Spectral gap of a quantum graph with seven vertices and eleven wires

The wires are AB, AD, AF, DG, EF, FG of length 1; BG, CE, CG, DE of length 2; BC of length 3. The Hamiltonian is −d²/dx², with ψ continuous and outgoing slopes that add up to zero at each vertex, so λ₁ = 0. Bound the gap λ₂. Which wire's length matters most?

Bounds are rounded outwards (lower ones down, upper ones up). Percentages and ratios come from the printed bounds.

No single cut disconnects the graph, so rearrangement compares it with a ring of the same length 17: λ₂ ≥ 4π²/289 ≥ 0.136.

From above, take ψ linear on each wire, with A = −6, B = 0, C = 12, D = −7, E = −2, F = −5, G = −3.

wire | ℓ | ∫ψ′² | ∫ψ | ∫ψ²
AB | 1 | 36 | −3 | 12
AD | 1 | 1 | −13/2 | 127/3
AF | 1 | 1 | −11/2 | 91/3
BC | 3 | 48 | 18 | 144
BG | 2 | 9/2 | −3 | 6
CE | 2 | 98 | 10 | 248/3
CG | 2 | 225/2 | 9 | 78
DE | 2 | 25/2 | −9 | 134/3
DG | 1 | 16 | −5 | 79/3
EF | 1 | 9 | −7/2 | 13
FG | 1 | 4 | −4 | 49/3
all | 17 | 685/2 | −5/2 | 1487/3

With its mean removed, λ₂ ≤ (685/2)/(1487/3 − (−5/2)²/17) = 69870/101041 ≤ 0.6916.

On all such functions, ∫ψ′² − 0.69∫ψ² has the diagonal (2.31, 0.4533, −0.2767, 1.58, 0.85, 2.31, 1.62) and the off-diagonals −1.115 for ℓ = 1, −0.73 for ℓ = 2 and −0.6783 for ℓ = 3. Of its pivots 2.31, −0.085, 5.15, 0.858, 0.730, 0.479, 0.055, one is negative, so these functions' gap exceeds 0.69. The rest of a general ψ vanishes at the vertices, adds its energy without a cross term, and costs at least π²/9. By Cauchy–Schwarz, 1/λ₂ ≤ 1/0.69 + 9/π², so λ₂ ≥ 0.4235. Dividing the wires into equal elements, the same two arguments give:

length | nodes | lower | upper | width/upper | time
1 | 13 | 0.534 | 0.566 | 5.7% | 1 ms
1/2 | 30 | 0.5394 | 0.5470 | 1.4% | 2 ms
1/4 | 64 | 0.5404 | 0.5424 | 0.37% | 4 ms
1/8 | 132 | 0.54072 | 0.54120 | 0.089% | 10 ms

On a wire of length ℓ, a solution of energy k² is fixed by its end values, which allows an exact count. The number of levels below k² is Σ⌊kℓ/π⌋ plus the number of negative Gaussian pivots of the vertex matrix with diagonal Σ cot kℓ and off-diagonals −1/sin kℓ.

Here every kℓ is below π, so only the pivots count.

k | pivots, A to G | count
0.73539 | 3.32, −0.202, 7.12, 1.47, 1.04, 0.739, 0.0013 | 1
0.7354 | 3.32, −0.202, 7.12, 1.47, 1.04, 0.738, −0.00022 | 2

The count alone gives 0.540798 ≤ λ₂ ≤ 0.540814, and its lower bound is 4.0 times the first one.

Shortening a wire cannot lower λ₂. Here each in turn loses a length of 1/2.

wire | trial ψ at its vertices | new λ₂ ≥ | new λ₂ ≤ | change of midpoint
CG | 12, −3 | 0.57042 | 0.57043 | +5.5%
CE | 12, −2 | 0.58770 | 0.58771 | +8.7%
BC | 0, 12 | 0.60927 | 0.60928 | +13%
AB | −6, 0 | 0.57971 | 0.57972 | +7.2%
DE | −7, −2 | 0.56405 | 0.56406 | +4.3%
DG | −7, −3 | 0.56435 | 0.56436 | +4.4%
BG | 0, −3 | 0.54757 | 0.54758 | +1.3%
EF | −2, −5 | 0.55264 | 0.55265 | +2.2%
FG | −5, −3 | 0.55400 | 0.55401 | +2.4%
AD | −6, −7 | 0.56003 | 0.56004 | +3.6%
AF | −6, −5 | 0.55243 | 0.55244 | +2.2%

Among these, the largest rise is 13%, for BC.